Do 4pσ and 4fσ cross in CH⁶⁺?

An electron in ℝ³ has H = −½Δ − 6/r_A − 1/r_B in atomic units, with A and B fixed R apart. In ξ = (r_A+r_B)/R and η = (r_B−r_A)/R, the level 4pσ has axial angular momentum m = 0, 2 nodes in ξ and one node in η, and 4fσ has m = 0, no node in ξ and 3 nodes in η (the names are those of the united atom). Are their energies E(R) ever equal?

Bounds are rounded outwards (lower ones down, upper ones up). The column "apart by at least" and the percentage come from the printed bounds.

4pσ starts from charge 7's 4p as −49/32 − (49/80)R². 3sσ and 4pσ never cross, so at large R they end at −2 (n = 3 on A) and −9/8 (n = 4 on A), 4pσ with parabolic numbers n₁ = 2, n₂ = 1. There it is about −9/8 − 1/R + 1/R².
4fσ starts from charge 7's 4f as −49/32 − 0.02917R². 1sσ, 2pσ, 3dσ and 4fσ never cross, so at large R they end at −18 (n = 1 on A), −9/2 (n = 2 on A), −2 (n = 3 on A) and −9/8 (n = 4 on A), 4fσ with parabolic numbers n₁ = 0, n₂ = 3. There it is about −9/8 − 1/R − 3/R².
These series put 4pσ lower at small R and 4fσ lower at large R.

With E = −2p²/R², 2r_Ar_B(H−E) is the sum of X = −∂(ξ²−1)∂ + p²(ξ²−1) − 7Rξ on ξ > 1 and Y = −∂(1−η²)∂ + p²(1−η²) − 5Rη on |η| < 1. 4pσ pairs X's third eigenvalue α with Y's second β, and 4fσ the lowest with the fourth. As α + β grows with p and vanishes at the level, a level is above a trial energy exactly when its α + β > 0 there. On Laguerre and Legendre series, X and Y are diagonal plus a sum of squares. Dropping the squares beyond a cut gives exact floors under α and β, and zeroing the coefficients beyond it gives ceilings.
At R = 0.6 and p = 0.529, 4pσ has α ≤ −2.68 and β ≤ 2.64, so α + β ≤ −0.04; 4fσ has α ≥ −12.13 and β ≥ 12.23, so α + β ≥ 0.1. So 4pσ < −2(0.529/0.6)² < 4fσ.
At R = 1 and p = 0.88, 4pσ has α ≥ −2.9 and β ≥ 3.1, so α + β ≥ 0.2; 4fσ has α ≤ −12.78 and β ≤ 12.66, so α + β ≤ −0.12. So 4fσ < −2(0.88/1)² < 4pσ.
Hence they cross between 0.6 and 1. At 1, cuts at N Laguerre and L Legendre terms give:
N | L | 4fσ | 4pσ | apart by at least | time
4 | 5 | [−1.623, −1.558] | [−1.539, −1.509] | 0.019 | 10 ms
5 | 7 | [−1.5644, −1.5642] | [−1.5096, −1.5095] | 0.0546 | 10 ms

Bisecting [0.6, 1], with cuts that enclose each level to 1/30 of their difference before rounding:
R | 4pσ | 4fσ | lower | N, L (each the larger of the two levels')
0.8 | [−1.539, −1.538] | [−1.552, −1.551] | 4fσ | 5, 7
0.7 | [−1.5525, −1.5524] | [−1.5464, −1.5463] | 4pσ | 6, 7
0.75 | [−1.5457, −1.5456] | [−1.5488, −1.5487] | 4fσ | 5, 7
0.72 | [−1.5498, −1.5497] | [−1.5474, −1.5473] | 4pσ | 6, 7
0.74 | [−1.5471, −1.5470] | [−1.5483, −1.5482] | 4fσ | 5, 7
0.73 | [−1.54843, −1.54841] | [−1.54781, −1.54779] | 4pσ | 6, 7
0.735 | [−1.54773, −1.54772] | [−1.54804, −1.54803] | 4fσ | 5, 8
0.732 | [−1.54815, −1.54813] | [−1.54790, −1.54789] | 4pσ | 5, 8
0.734 | [−1.54787, −1.54786] | [−1.54800, −1.54798] | 4fσ | 5, 8
A crossing lies in [0.732, 0.734], a range of 0.27%. The product RE falls as R grows, by the virial theorem, so the energy there is between 0.734×(−1.5479)/0.732 ≥ −1.5522 and 0.732×(−1.5481)/0.734 ≤ −1.5438, using long cuts for 4pσ's floor at 0.734 and its ceiling at 0.732.

There, uncertified, 4pσ has kinetic energy 1.45, ⟨ξ⟩ = 3.26 and ⟨η⟩ = −0.13 in its eigenfunctions of X and Y, and 4fσ has 1.58, 5.36 and −0.08, so the slopes differ by 0.13/0.732 ≈ 0.18. Both have m = 0, yet the non-crossing rule fails, because α is a further conserved quantity: about −2.83 for 4pσ and −12.4 for 4fσ.

Since RE falls, on a stretch [x, y] the difference 4pσ − 4fσ is at least (y × 4pσ's floor at y − x × 4fσ's ceiling at x)/y:
on [1.78, 2], (1.78×1.66 − 2×1.41)/2 ≥ 0.0674;
on [1.61, 1.78], (1.61×1.63 − 1.78×1.43)/1.78 ≥ 0.0443;
on [1.48, 1.61], (1.48×1.61 − 1.61×1.44)/1.61 ≥ 0.0400;
on [1.38, 1.48], (1.38×1.6 − 1.48×1.46)/1.48 ≥ 0.0318;
on [1.293, 1.38], (1.293×1.59 − 1.38×1.47)/1.38 ≥ 0.0197;
on [1.222, 1.293], (1.222×1.58 − 1.293×1.48)/1.293 ≥ 0.0132;
on [1.163, 1.222], (1.163×1.57 − 1.222×1.49)/1.222 ≥ 0.00419;
on [1, 1.005], (1×1.564 − 1.005×1.509)/1.005 ≥ 0.0472.
With 4 more such stretches, not shown, that excludes a crossing from 1 to 2.